Intermediate Hamiltonians for an ion with a frozen exponential core

In the continuum in three dimensions, H = −½∇² + V(r) in atomic units, with V(r) = −3/r − 2(1/r + 6)e^(−12r). Bound the lowest level E with ℓ = 0 and with ℓ = 1, by splitting off a solvable Coulomb Hamiltonian H₀ and projecting the rest on N functions. Errors, in brackets, are relative to the binding energy.

Bounds are rounded outwards (lower ones down, upper ones up), and the Sturmians' κ and Z in the safe direction. Errors come from the printed numbers.

Write H = H₀ + W with W > 0. By Cauchy–Schwarz, W ≥ Σ|i⟩(B⁻¹)ᵢⱼ⟨j| for any N functions, where Bᵢⱼ = ⟨i|1/W|j⟩. Bazley takes H₀'s lowest eigenstates, so the levels are bounded below by those of an N×N matrix, but capped at the first level of H₀ that is left out. Ritz's upper bound uses ⟨i|W|j⟩ in place of B⁻¹. Integrals and eigenvalues are enclosed in interval arithmetic, and errors are measured from the middle of a validated node count's interval. The tables give that matrix's lowest eigenvalue, the cap, and the resulting bounds.

For ℓ = 0, −6.0884180 < E < −6.0884179, and the next level is between −1.2809 and −1.2808. The base potential −5/r leaves W = 2/r + (−2/r − 12)e^(−12r). H₀'s levels begin −12.5, −25/8 and −25/18, and its first two reduced radial functions are r e^(−5r) and (1 − 5r/2)r e^(−5r/2). In the first, ⟨1/W⟩ ≈ 0.1696483, whose inverse 5.89455 replaces ⟨W⟩ = 9060/1331 ≈ 6.80691. For N = 2, with normalized functions, B ≈ [[0.1696483, −0.05043066], [−0.05043066, 0.6018100]] and B⁻¹ ≈ [[6.04513, 0.506572], [0.506572, 1.70410]].
N | matrix's lowest | cap | lower | Ritz | lower, next level
1 | −6.605 | −25/8 | −6.61 (8.6%) | −5.69 (6.5%) | −3.13 (144%)
2 | −6.505 | −25/18 | −6.51 (6.9%) | −5.91 (2.9%) | −1.39 (8.5%)
3 | −6.481 | −25/32 | −6.49 (6.6%) | −5.94 (2.4%) | −1.373 (7.2%)
4 | −6.472 | −0.5 | −6.48 (6.4%) | −5.95 (2.3%) | −1.368 (6.8%)
6 | −6.464 | −25/98 | −6.47 (6.3%) | −5.96 (2.1%) | −1.364 (6.5%)

Bound Coulomb states are not complete, but the Sturmians Sₙ, which are r e^(−κr) times Laguerre polynomials orthonormal in the weight 1/r, are. With a base −Z/r, they make H₀ + ½κ² diagonal, with entries κ(n + 1) − Z for n = 0, 1, …. Projecting W on Sₙ/r then proves E ≥ −½κ² if that diagonal plus B⁻¹ is positive, and no omitted entry is negative. Any Z ≥ 5 keeps W positive, and Z is taken about as large as the omitted entries allow. The Ritz column uses its own κ, at which −½κ² is its result. For N = 1, κ = 3.518 and Z = 7 give the entries −3.482 and 0.036, and B⁻¹ ≈ 3.48281 lifts the first to 0.00081. For N = 2, κ = 3.4935 and Z = 10.4 give the entries −6.9065, −3.413 and 0.0805. Then B ≈ [[0.14440436, 0.0076173709], [0.0076173709, 0.14296980]], and the sum [[0.038016, −0.37000], [−0.37000, 3.6012]] has determinant 3.2×10⁻⁶.
N | κ | Z | lower | Sturmian Ritz | time
1 | 3.518 | 7 | −6.189 (1.7%) | −5.89 (3.3%) | 60 ms
2 | 3.4935 | 10.4 | −6.103 (0.24%) | −6.030 (0.96%) | 0.1 s
3 | 3.49029 | 13.9 | −6.0911 (0.044%) | −6.070 (0.30%) | 0.2 s
4 | 3.48974 | 17 | −6.08915 (0.012%) | −6.0830 (0.089%) | 0.4 s
6 | 3.4895416 | 24 | −6.088451 (0.00054%) | −6.08799 (0.0070%) | 0.6 s
From below, one Sturmian beats the best result with six bound states.

For ℓ = 1, −1.1316469 < E < −1.1316468, and the next level is between −0.5023 and −0.5022. With the base −5/r, H₀'s levels begin −25/8, −25/18 and −25/32, and its first two reduced radial functions are r²e^(−5r/2) and (1 − 5r/6)r²e^(−5r/3). In the first, ⟨1/W⟩ ≈ 0.501096, whose inverse 1.99563 replaces ⟨W⟩ = 3485580/1419857 ≈ 2.45488. For N = 2, with normalized functions, B ≈ [[0.501096, −0.176349], [−0.176349, 1.25033]] and B⁻¹ ≈ [[2.09985, 0.296168], [0.296168, 0.841561]].
N | matrix's lowest | cap | lower | Ritz | lower, next level
1 | −1.12937 | −25/18 | −1.39 (23%) | −0.67 (41%) | −1.389 (177%)
2 | −1.1668 | −25/32 | −1.167 (3.1%) | −1.099 (2.9%) | −0.782 (56%)
3 | −1.1650 | −0.5 | −1.165 (2.9%) | −1.106 (2.3%) | −0.515 (2.5%)
4 | −1.1639 | −25/72 | −1.164 (2.9%) | −1.109 (2.0%) | −0.515 (2.5%)
6 | −1.1628 | −25/128 | −1.163 (2.8%) | −1.111 (1.8%) | −0.515 (2.5%)
The cap sets the lower bound on E at N = 1.

The deeper base −12/r, tuned for N = 6, has the levels −18, −8 and −4.5. In its lowest state, ⟨1/W⟩ ≈ 0.0467120, whose inverse 21.4078 replaces ⟨W⟩ = 105/4 = 26.25. For N = 2, with normalized functions, B ≈ [[0.04671203, −0.01620827], [−0.01620827, 0.1158302]] and B⁻¹ ≈ [[22.5002, 3.14849], [3.14849, 9.07390]].
N | matrix's lowest | cap | lower | Ritz | lower, next level
1 | 3.408 | −8 | −8.00 (607%) | 8.25 (829%) | −8.00 (1490%)
2 | −0.797 | −4.5 | −4.50 (298%) | −0.61 (46%) | −4.50 (796%)
3 | −1.1202 | −2.88 | −2.88 (154%) | −1.104 (2.4%) | −2.88 (473%)
4 | −1.13342 | −2 | −2.00 (77%) | −1.1296 (0.18%) | −2.00 (298%)
6 | −1.13349 | −9/8 | −1.1335 (0.16%) | −1.1297 (0.17%) | −1.125 (124%)
The cap sets the lower bound on E at N = 1, 2, 3 and 4.

With Sturmians, the entries are κ(n + 2) − Z. For N = 1, κ = 1.67 and Z = 5 give the entries −1.66 and 0.01, and B⁻¹ ≈ 1.98599 lifts the first to 0.33. For N = 2, κ = 1.50472 and Z = 6 give the entries −2.99056, −1.48584 and 0.01888. Then B ≈ [[0.33437580, 0.0016247932], [0.0016247932, 0.33591712]], and the sum [[0.0001573, −0.01447], [−0.01447, 1.491]] has determinant 0.000025.
N | κ | Z | lower | Sturmian Ritz | time
1 | 1.67 | 5 | −1.40 (24%) | −1.13129 (0.032%) | 80 ms
2 | 1.50472 | 6 | −1.13210 (0.040%) | −1.13138 (0.024%) | 0.2 s
3 | 1.50455 | 7.5 | −1.13184 (0.017%) | −1.13144 (0.018%) | 0.3 s
4 | 1.504486 | 9 | −1.131740 (0.0082%) | −1.13150 (0.013%) | 0.4 s
6 | 1.504443 | 12 | −1.131675 (0.0025%) | −1.131572 (0.0066%) | 0.6 s
From below, two Sturmians beat the best result with six bound states.